The 5gσ level of NH⁷⁺ at R = 1 bohr

An electron in ℝ³ has H = −½Δ − 7/r_A − 1/r_B in atomic units, with A and B fixed 1 apart. In ξ = r_A+r_B and η = r_B−r_A, 5gσ has axial angular momentum m = 0, no node in ξ and 4 nodes in η. We enclose the 5gσ eigenvalue E.

Bounds are rounded outwards (lower ones down, upper ones up). Gaps and percentages come from the printed numbers, unless stated otherwise.

At R = 0 the level is the 5g state of charge 8, at −32/25. 1sσ, 2pσ, 3dσ, 4fσ and 5gσ never cross, so at large R they end at −49/2 (n = 1 on A), −49/8 (n = 2 on A), −49/18 (n = 3 on A), −49/32 (n = 4 on A) and −49/50 (n = 5 on A), 5gσ with parabolic numbers n₁ = 0, n₂ = 4. The united-atom series −32/25 − (128/12375)R² estimates −1.29034, without proof.

With E = −2p², 2r_Ar_B(H−E) splits into
X = −∂(ξ²−1)∂ + p²(ξ²−1) − 8ξ on ξ > 1 and Y = −∂(1−η²)∂ + p²(1−η²) − 6η on |η| < 1.
Let α be X's lowest eigenvalue, and β Y's fifth. Both grow with p, and they cancel at the p of 5gσ. So any p and λ with α ≥ λ ≥ −β prove E ≥ −2p², and the reverse inequalities prove the reverse.

For a lower bound take p = 0.805 and λ = −20.5, and put ν = 8/2p = 800/161 and x = 1.61(ξ−1). Expand in Laguerre functions, f = e^(−x/2) Σ cₖLₖ(x). X is the diagonal 3.22(k+1/2) − ν(ν−1) − 8, plus D†D with D = x d/dx + x/2 − 639/161. D†D is a sum of squares that link neighbouring k. Dropping the squares that reach k ≥ 4 can only lower X + 20.5. It leaves a diagonal tail ≥ 7.26 and this form, exact in the proof and rounded here:
−5.611c₀² − 2.391c₁² + 0.8285c₂² + 4.049c₃² + (3.969c₀ + c₁)² + (2.969c₁ + 2c₂)² + (1.969c₂ + 3c₃)².
Gaussian elimination, here and below on the exact form, gives the pivots 10.1 (c₀), 5.87 (c₁), 2.70 (c₂), 0.119 (c₃). Each negative one counts an eigenvalue under λ, and with no negative pivot, α ≥ −20.5.

On series Σ (2l+1)uₗPₗ(η) of Legendre polynomials, Y − 20.5 has the form Σ [(2l+1)(l²+l−26.5)uₗ² + 6(l+1)(uₗ−uₗ₊₁)² + 0.648025(l+1)(l+2)(uₗ−uₗ₊₂)²/(2l+3)]. Dropping the squares that reach l ≥ 8 leaves a tail ≥ 45.5 and this symmetric 8×8 band matrix:
l | diagonal | to l+1 | to l+2 | pivot
0 | −20.07 | −6 | −0.4320 | −20.1
1 | −54.72 | −12 | −0.7776 | −52.9
2 | −70.96 | −18 | −1.111 | −68.3
3 | −57.28 | −24 | −1.440 | −52.6
4 | −1.622 | −30 | −1.767 | 9.08
5 | 108.0 | −36 | −2.094 | 13.2
6 | 281.3 | −42 | – | 149
7 | 486.6 | – | – | 470
With 4 negative pivots, β ≥ 20.5 and E ≥ −2(0.805)² ≥ −1.297.

For an upper bound keep every square, but set the coefficients with k ≥ 4 or l ≥ 8 to zero, which can only raise α and β. At p = 0.8, λ = −20.6 and ν = 5, X + 20.6 gives
−5.8c₀² − 2.6c₁² + 0.6c₂² + 3.8c₃² + (4c₀ + c₁)² + (3c₁ + 2c₂)² + (2c₂ + 3c₃)² + c₃²,
which is about −4.0 at (c₀, c₁, c₂, c₃) = (−2, 5, −5, 2), so α < −20.6. Y − 20.6 gives Σ [(2l+1)(l²+l−26.6)uₗ² + 6(l+1)(uₗ−uₗ₊₁)² + 0.64(l+1)(l+2)(uₗ−uₗ₊₂)²/(2l+3)]:
l | diagonal | to l+1 | to l+2 | pivot
0 | −20.17 | −6 | −0.4267 | −20.2
1 | −55.03 | −12 | −0.768 | −53.2
2 | −71.48 | −18 | −1.097 | −68.8
3 | −58.01 | −24 | −1.422 | −53.4
4 | −2.557 | −30 | −1.745 | 8.00
5 | 106.9 | −36 | −2.068 | −0.929
6 | 282.3 | −42 | – | 2218
7 | 535.8 | – | – | 539
With 5 negative pivots, β < 20.6 and E < −1.280.

Keeping N Laguerre and L Legendre terms, and tuning p, gives these bounds on E. The spreads are the distances between the two bounds on α, and on β, at the true p.
N | L | α spread | β spread | lower | upper | gap/(−E) | time
0 | 0 | – | – | −2.73 | none | – | 6 ms
2 | 6 | 7 | 0.5 | −1.48 | −0.85 | 49% | 10 ms
3 | 6 | 2 | 0.5 | −1.36 | −1.21 | 12% | 8 ms
4 | 8 | 0.08 | 0.0005 | −1.2924 | −1.2876 | 0.37% | 9 ms
5 | 8 | 1×10⁻⁶ | 0.0005 | −1.290849 | −1.290818 | 0.0024% | 9 ms
5 | 10 | 1×10⁻⁶ | 4×10⁻⁸ | −1.290818983 | −1.290818918 | 5.0×10⁻⁶% | 8 ms
The first row, with no squares, solves 2p + 4/p − 16/p² = −6. With long cuts but one whole group of squares omitted, the bound is −1.83 without 6(1−η) (42% too low), −1.70 without D†D (32% too low) and −1.311 without p²(1−η²) (1.6% too low). The estimate −1.29034 was 0.037% too high.

Uncertified, the eigenfunctions of X and Y for 5gσ have ⟨ξ⟩ = 5.557, ⟨ξ²⟩ = 34.29, ⟨η⟩ = −0.078 and ⟨η²⟩ = 0.510. So ⟨1/r_A⟩ = 2(5.557 − 0.078)/(34.29 − 0.510) = 0.324, ⟨1/r_B⟩ = 2(5.557 + 0.078)/(34.29 − 0.510) = 0.334. Their unrounded values give ⟨−½Δ⟩ = 1.31 and, by the virial theorem, dE/dR = −0.023.

Changing the number of η nodes from 4, cuts that reach a gap of 0.01% before rounding give:
level | ξ, η nodes | p | N | L | E
1sσ | 0, 0 | 3.6 | 2 | 8 | [−25.503, −25.500]
2pσ | 0, 1 | 2.0 | 2 | 7 | [−7.6528, −7.6521]
3dσ | 0, 2 | 1.4 | 3 | 7 | [−3.9516, −3.9512]
4fσ | 0, 3 | 1.0 | 4 | 8 | [−2.0526, −2.0525]
5gσ | 0, 4 | 0.80 | 5 | 8 | [−1.2909, −1.2908]
6hσ | 0, 5 | 0.67 | 6 | 9 | [−0.89218, −0.89216]